Adsorption–desorption dynamics of a lattice gas with excluded distances

Each site of an infinite chain is empty (0) or holds a particle (1). There may be no pair of particles at distance 3. A configuration's weight has a factor 1/3 for each particle, 2 for each pair of particles at distance 1 and 2 for each pair of particles at distance 2. A particle leaves at rate 1, and an empty site fills at the rate new weight/old weight. Bound the generator's gap Δ in equilibrium.

All bounds are rounded outwards (lower ones down, upper ones up). The percentage width comes from the printed bounds, as does the percentage after “at least”, which is rounded down.

Minus the generator is H = Σhᵢ, where hᵢ flips site i (the dot), and is a projector times the sum g of its two rates:
context | 0 → 1 | 1 → 0 | g
000·000 | 1/3 | 1 | 4/3
000·010 000·100 001·000 010·000 | 2/3 | 1 | 5/3
000·110 001·100 010·010 011·000 | 4/3 | 1 | 7/3
Elsewhere its value is forced.
The moves connect all fillings of 4 or more sites, so only constants are invariant.

Path coupling gives Δ ≥ κ if a one-site difference between two copies always heals faster, by κ, than it spreads. It spreads to a neighbour at the difference of that neighbour's two flip rates. The worst contexts, one for each net rate:
context | healing rate | spreading rates at offsets −3,−2,−1,1,2,3 | net
000000·000011 | 4/3 | 1/3, 1/3, 1/3, 1/3, 0, 0 | 0
000000·000001 | 4/3 | 1/3, 1/3, 1/3, 1/3, 1/3, 0 | −1/3
000000·000000 | 4/3 | 1/3, 1/3, 1/3, 1/3, 1/3, 1/3 | −2/3
000000·000100 | 4/3 | 1/3, 1/3, 1/3, 0, 2/3, 2/3 | −1
001000·000100 | 4/3 | 2/3, 2/3, 0, 0, 2/3, 2/3 | −4/3
So it fails.

On 2 free sites (in parentheses) between fixed ones, the nonzero blocks of H are
000(00,01,10,11)000: [[2,−1,−1,0], [−3,5,0,−2], [−3,0,5,−2], [0,−3,−3,6]]/3, characteristic polynomial x(3x − 5)(9x² − 39x + 34), eigenvalues 0, (13 − √33)/6, 5/3, (13 + √33)/6
000(00,10)001 (and 1 more with this spectrum): [[1,−1], [−3,3]]/3, eigenvalues 0, 4/3
000(00,01)010 (and 7 more with this spectrum): [[2,−2], [−3,3]]/3, eigenvalues 0, 5/3
000(00,01,10,11)100 (and 1 more with this spectrum): [[4,−2,−2,0], [−3,7,0,−4], [−3,0,7,−4], [0,−3,−3,6]]/3, characteristic polynomial x(3x − 7)(9x² − 51x + 58), eigenvalues 0, (17 − √57)/6, 7/3, (17 + √57)/6
000(00,01)110 (and 7 more with this spectrum): [[4,−4], [−3,3]]/3, eigenvalues 0, 7/3

On 3 free sites, the slowest blocks of H are
000(000,001,010,011,100,101,110,111)000: [[3,−1,−1,0,−1,0,0,0], [−3,7,0,−2,0,−2,0,0], [−3,0,7,−2,0,0,−2,0], [0,−3,−3,10,0,0,0,−4], [−3,0,0,0,7,−2,−2,0], [0,−3,0,0,−3,10,0,−4], [0,0,−3,0,−3,0,10,−4], [0,0,0,−3,0,−3,−3,9]]/3, characteristic polynomial x(9x² − 51x + 64)²(9x³ − 87x² + 232x − 160), eigenvalues 0, 1.07, (17 − √33)/6 (×2), 2.91, (17 + √33)/6 (×2), …
000(000,010,100,110)001 (and 1 more with this spectrum): [[2,−1,−1,0], [−3,5,0,−2], [−3,0,5,−2], [0,−3,−3,6]]/3, characteristic polynomial x(3x − 5)(9x² − 39x + 34), eigenvalues 0, (13 − √33)/6, 5/3, (13 + √33)/6
000(000,001,100,101)010 (and 1 more with this spectrum): [[3,−2,−1,0], [−3,5,0,−2], [−3,0,7,−4], [0,−3,−3,6]]/3, eigenvalues 0, 4/3, 2, 11/3
000(000,100)011 (and 2 more with this spectrum): [[1,−1], [−3,3]]/3, eigenvalues 0, 4/3

The transfer matrix on 000, 001, 010, 011, 100, 101, 110, 111 is [[3,1,0,0,0,0,0,0], [0,0,3,2,0,0,0,0], [0,0,0,0,3,2,0,0], [0,0,0,0,0,0,3,4], [3,0,0,0,0,0,0,0], [0,0,3,0,0,0,0,0], [0,0,0,0,3,0,0,0], [0,0,0,0,0,0,3,0]]/3. From 81x⁸ − 81x⁷ − 54x⁶ + 54x⁵ − 27x⁴ − 18x³ − 24x² + 12x + 16 = 0 its top eigenvalue is 1.348, with left vector (1, 0.2472, 0.2895, 0.1222, 0.3484, 0.1431, 0.1803, 0.1209) and right (1, 1.045, 0.8684, 0.8113, 0.7416, 0.6441, 0.5500, 0.4079). Unrounded, these give P(0000) = 0.35183, P(0001) = 0.12257, P(0010) = 0.07553, P(0011) = 0.04704, P(0100) = 0.07553, P(0101) = 0.04373, P(0110) = 0.02365, P(0111) = 0.02339, P(1000) = 0.12257, P(1010) = 0.04373, P(1100) = 0.04704, P(1110) = 0.02339.

Upper bounds. A test function Σₓe^(ikx)uₓ gives Δ ≤ f/S, its Dirichlet form over its variance, per site. Below, [w] is 1 where the string w occurs and 0 elsewhere. For u = [0] at k = π/3, f sums probability × rate × |change|² over one direction of each move that contributes: (1→0) 0.2367 × 1 × 1. S is the Fourier sum of the covariances at all distances, and both come from unrounded values. The best few distinct bounds from each length of string, with k the best multiple of π/2 or π/3 for each u:
u | mean | covariance at distance 0, 1, … | k | S | f | Δ ≤
[0] | 0.763 | 0.181, 0.0144, 0.0111 | π/3 | 0.3393 | 0.2367 | 0.698
[00] | 0.597 | 0.241, 0.118, −0.00455 | π/3 | 0.544 | 0.452 | 0.831
[01] | 0.166 | 0.139, −0.0277, 0.0161 | π | 0.3571 | 0.3308 | 0.927
[000] | 0.474 | 0.249, 0.127, 0.0359 | π/3 | 0.434 | 0.468 | 1.08
[010] | 0.119 | 0.105, −0.0142, 0.0295 | π | 0.295 | 0.260 | 0.882
[0001] | 0.123 | 0.108, −0.0150, −0.0150, −0.0150 | π/3 | 0.161 | 0.194 | 1.21
Optimizing u on 4, 5, 6, 7, 9 sites (4, 6, 9, 18, 50 parameters, 0.05 s) gives Δ ≤ 0.661, 0.659, 0.654, 0.635, 0.634 at k = 7π/24.

Lower bounds. Let εₘ be the least nonzero level of m consecutive terms with the worst fixed boundary. Terms more than 3 apart commute, so their products are ≥ 0, and ‖h‖ ≤ 7/3. Squaring the block and adding its translates, as Knabe did, then gives Δ ≥ (mεₘ − 3² × 7/3)/(m − 3), which no length below makes positive. More flexibly, a semidefinite program makes Σᵢⱼhᵢhⱼ/(m − |i − j|) − γΣhᵢ/m + Y⊗1 − 1⊗Y ≥ 0 on the block, where Y acts on the excited states of m − 1 terms, within each class of strings that they connect. Over all translates Y cancels and only distant products are missing, so H² ≥ γH and Δ ≥ γ.
m | largest matrix | εₘ ≥ | that boundary | unknowns in Y | γ | seconds
4 | 12 | 1 | 000…000 | 109 | 0.143 | 0.2
5 | 18 | 0.8885 | 001…100 | 341 | 0.211 | 0.3
6 | 27 | 0.8088 | 000…000 | 974 | 0.283 | 0.5
7 | 45 | 0.8088 | 000…001 | 2660 | 0.574 | 5
8 | 75 | 0.8022 | 000…000 | 7198 | 0.586 | 62
9 | 125 | 0.7440 | 000…000 | – | not run | 0.1

What mattered at m = 6. Each version of that inequality is limited by a worst block state (uncertified), whose products at distance 0, 1, … add up to about the best γ, in units of its energy. With Y = 0 it has 2, 48, ≈0, ≈0, 48, 2% of its energy on successive terms, whereas Y forces equal shares.
version | % of its energy in the leading contexts | products by distance | γ
Y = 0 | 000·010: 24, 010·000: 24, 000·110: 24, 011·000: 24, the rest: 4 | 1.9898, −0.1432, ≈0, −1.8430, 0.0318, ≈0 | 0.0353
no products beyond distance 3 | 000·000: 22, 000·010: 12, 010·000: 12, 000·100: 10, the rest: 44 | 1.816, −0.056, −0.027, −1.533 | 0.199
full | 000·000: 21, 000·010: 12, 010·000: 12, 000·100: 10, the rest: 45 | 1.829, −0.120, 0.045, −1.496, 0.009, 0.017 | 0.283

So 0.586 ≤ Δ ≤ 0.634, a width of 7.6% of the upper bound. The level ε₉ exceeds Δ by at least 17%.